Exactly solvable pieces for the mixed-spin (3/2, 2) Heisenberg model on the triangular kagome lattice, J = (1, 3/4)

Spins 3/2 (A sites) and 2 (B sites) sit on the infinite triangular kagome lattice (a kagome lattice with a small triangle set into each triangle). Its 2D cell has nine sites (A1 to A3, B1 to B6), and B5(0,−1) is B5 shifted by (0,−1) cells. Each cell's 18 bonds form two symmetry classes:
class 1, J₁ = 1: A1–B1, A1–B3, A1–B5(0,−1), A1–B6(0,−1), A2–B1, A2–B2, A2–B4, A2–B5, A3–B2, A3–B3, A3–B4(−1,0), A3–B6(−1,0) (making a connected net)
class 2, J₂ = 3/4: B1–B2, B1–B3, B2–B3, B4–B5, B4–B6, B5–B6 (making triangles)
H = Σ J Sᵢ·Sⱼ counts each bond once, with ħ = 1. Bound the ground-state energy per site, e.

Decimal bounds are rounded outwards (lower ones down, upper ones up). Gaps and percentages come from the printed numbers.

Let cₖ be the mean of ⟨S·S⟩ over class k. The classes have 4/3 and 2/3 bonds per site, so e = (4/3)c₁ + (1/2)c₂. An operator inequality on a small piece, averaged over its symmetry copies, constrains c₁ and c₂ in any state. Minimizing e under such constraints gives a lower bound. A piece's sites are numbered as listed, and a sum of spins shares its letter with its quantum number.

Single bonds allow −9/2 ≤ c₁ ≤ 3 for spins 3/2 and 2 and −6 ≤ c₂ ≤ 4 for spins 2 and 2, so e ≥ −9, with the optimum c = (−9/2, −6).

Stars.
(a) On the four-arm star {A1, B1, B3, B5(0,−1), B6(0,−1)}, K = S₂+S₃+S₄+S₅ and T = S₁+K give S₁·K = (1/2)T(T+1) − (1/2)K(K+1) − 15/8, with minimum −27/2 at (K, T) = (8, 13/2) (next −12 at (7, 11/2), then −21/2 at (6, 9/2)). Its four bonds of class 1 give 4c₁ ≥ −27/2, which the last optimum's −18 violates.
(b) On the four-arm star {B1, A1, A2, B2, B3}, K = S₂+S₃+S₄+S₅ and T = S₁+K give S₁·K = (1/2)T(T+1) − (1/2)K(K+1) − 3, with minimum −16 at (K, T) = (7, 5) (next −14 at (6, 4), then −12 at (5, 3)). Its bonds 1–2, 1–3 (class 1) and 1–4, 1–5 (class 2) give 2c₁ + 2c₂ ≥ −16, which the last optimum's −21 violates.
By (a) and (b), e = (5/24)(4c₁) + (1/4)(2c₁ + 2c₂) ≥ −45/16 − 4 = −109/16, now at c = (−27/8, −37/8).

Simplices.
(c) On the triangle {A2, B1, B2}, T = S₁+S₂+S₃ gives S₁·S₂ + S₁·S₃ + S₂·S₃ = (1/2)T(T+1) − 63/8, with minimum −15/2 at T = 1/2 (next −6 at 3/2, then −7/2 at 5/2). Its bonds 1–2, 1–3 (class 1) and 2–3 (class 2) give 2c₁ + c₂ ≥ −15/2, which the last optimum's −91/8 violates.
By (a) and (c), e = (1/12)(4c₁) + (1/2)(2c₁ + c₂) ≥ −9/8 − 15/4 = −39/8, now at c = (−27/8, −3/4).

Complete multipartite pieces gain nothing, as c = (−27/8, −3/4) still satisfies both inequalities kept for these pieces: 2c₁ + 2c₂ ≥ −35/2, from equal weights on the square {A1, B2, B1, B3} (opposite corners first); and 2c₁ + 3c₂ ≥ −27/2, from equal weights on the braced square {B1, B3, A1, B2}.

Pieces with weighted inner bonds.
(d) On the braced square {A1, B2, B1, B3}, K = S₁+S₂, L = S₃+S₄ and T = K+L give 2K·L + 3S₃·S₄ = T(T+1) + (1/2)L(L+1) − K(K+1) − 18, with minimum −27 at (K, L, T) = (7/2, 2, 3/2) and (7/2, 3, 1/2) (next −24 at (7/2, 1, 5/2) and (7/2, 3, 3/2)). Its bonds 1–3, 1–4 (class 1) and 2–3, 2–4, 3–4 (class 2), counted with their weights, give 4c₁ + 7c₂ ≥ −27, which the last optimum's −75/4 satisfies.
(e) On the bow tie {A1, B1, B3, B5(0,−1), B6(0,−1)}, K = S₂+S₃, L = S₄+S₅, M = K+L and T = S₁+M give 2S₁·M + S₄·S₅ + S₂·S₃ = T(T+1) − M(M+1) + (1/2)L(L+1) + (1/2)K(K+1) − 63/4, with minimum −21 at (K, L, M, T) = (2, 2, 4, 5/2), (2, 3, 5, 7/2) and (3, 3, 6, 9/2) (next −20), up to swapping like groups of sites. Its bonds 1–2, 1–3, 1–4, 1–5 (class 1) and 2–3, 4–5 (class 2), counted with their weights, give 8c₁ + 2c₂ ≥ −21, which the last optimum's −57/2 violates.
By (d) and (e), e = (1/36)(4c₁ + 7c₂) + (11/72)(8c₁ + 2c₂) ≥ −3/4 − 77/24 = −95/24, now at c = (−31/16, −11/4).

Trial states give upper bounds.
Point the spins in a plane, with A1 at 0°, A2 at 120°, A3 at 240°, B1 at 240°, B2 at 0°, B3 at 120°, B4 at 0°, B5 at 240°, B6 at 120° in every cell. Then c₁ = 3cos 120° and c₂ = 4cos 120°, so e ≤ −3.
Put B2, B3, B5 and B6 down and A1, A2, A3, B1 and B4 up in every cell. Then 8 of 12 and 4 of 6 bonds are antiparallel, so c = (−1, −4/3) and e ≤ −2.
On each antiparallel bond, with i up and j down, now apply exp(−2iθ SˣᵢSʸⱼ), and write s = sin θ, u = cos θ. These gates commute, and a partner of spin S shortens a site's mean spin by u^(2S). Summing 2S over a site's partners gives m = 12 (A1, A3), 8 (A2, B1, B4) and 10 (B2, B3, B5, B6). With g = uᵐ⁻¹, a gated bond's ⟨S·S⟩ is multiplied by gᵢgⱼ + s(gᵢ + gⱼ), and any other's by u^(2S) for each partner that its ends don't share:
  c₁ = (1/2)u⁸ + (1/2)u¹² − (1/2)u¹⁶ − (3/2)u²⁰ − (1/2)su⁷ − 2su⁹ − (3/2)su¹¹
  c₂ = (4/3)u⁶ − (8/3)u¹⁶ − (8/3)su⁷ − (8/3)su⁹
At s = 0.13, c ≈ (−1.26235, −1.70755) and e ≤ −2.5369.
Or isolate the two-arm star {B3, A1, A3}, the tailed triangle {A2, B4, B1, B2} and the bond {B5, B6}, repeated in every cell. Rotation-averaged ground states make all other bonds vanish. On {B3, A1, A3}, K = S₂+S₃ and T = S₁+K give S₁·K = (1/2)T(T+1) − (1/2)K(K+1) − 3, with minimum −8 at (K, T) = (3, 1). On {A2, B4, B1, B2}, K = S₃+S₄, L = S₂+K and T = S₁+L give S₁·L + (3/4)S₃·S₄ = (1/2)T(T+1) − (1/2)L(L+1) + (3/8)K(K+1) − 51/8, with minimum −39/4 at (K, L, T) = (1, 3, 3/2) and (2, 4, 5/2). So e ≤ (−8 − 39/4 − 9/2)/9 = −89/36 < −2.4722.

Each row keeps the pieces above it, except in the last column. Gaps run from the exact fractions above to the −3 of the coplanar state, relative to its magnitude.
pieces added | inequalities kept for these pieces (the strongest for each left side) | e ≥ | gap | e ≥ from these and single bonds
single bonds | 4 | −9.0000 | 200% | −9.0000
stars | 5 | −6.8125 | 127% | −6.8125
simplices | 2 | −4.8750 | 63% | −5.2500
complete multipartite pieces | 2 | −4.8750 | 63% | −6.7500
pieces with weighted inner bonds | 62 | −3.9584 | 32% | −3.9584
The last column also rests on:
  for simplices, e = (1/3)c₁ + (1/2)(2c₁ + c₂) ≥ −3/2 − 15/4 = −21/4
  for complete multipartite pieces, e = c₁ + (1/6)(2c₁ + 3c₂) ≥ −9/2 − 9/4 = −27/4
Of the inequalities kept in all rows together, 64 aren't printed above, as no bound in the table needs them.

So −3.9584 ≤ e ≤ −3.0000. The coplanar state, with c = (−3/2, −2), leaves slack 7 in (d) and 5 in (e). Multiplied by 1/36 and 11/72, that is 20% and 80% of the gap of 23/24. With e ≤ −3, single bonds and the lettered inequalities force −3.375 ≤ c₁ ≤ −1.022; −3.273 ≤ c₂ ≤ 3.000.

Varying J₂ alone also uses:
  32c₁ + 6c₂ ≥ −84, from weights 8 (1–2, 1–3, 1–4, 1–5) and 3 (2–3, 4–5) on the bow tie {A1, B1, B3, B5(0,−1), B6(0,−1)}
The bound is then a broken line:
J₂ | optimal c | e ≥
0 to 3/8 | (−27/8, 4) | −9/2 + (8/3)J₂
3/8 to 1/2 | (−21/8, 0) | −7/2
1/2 to 2 | (−31/16, −11/4) | −31/12 − (11/6)J₂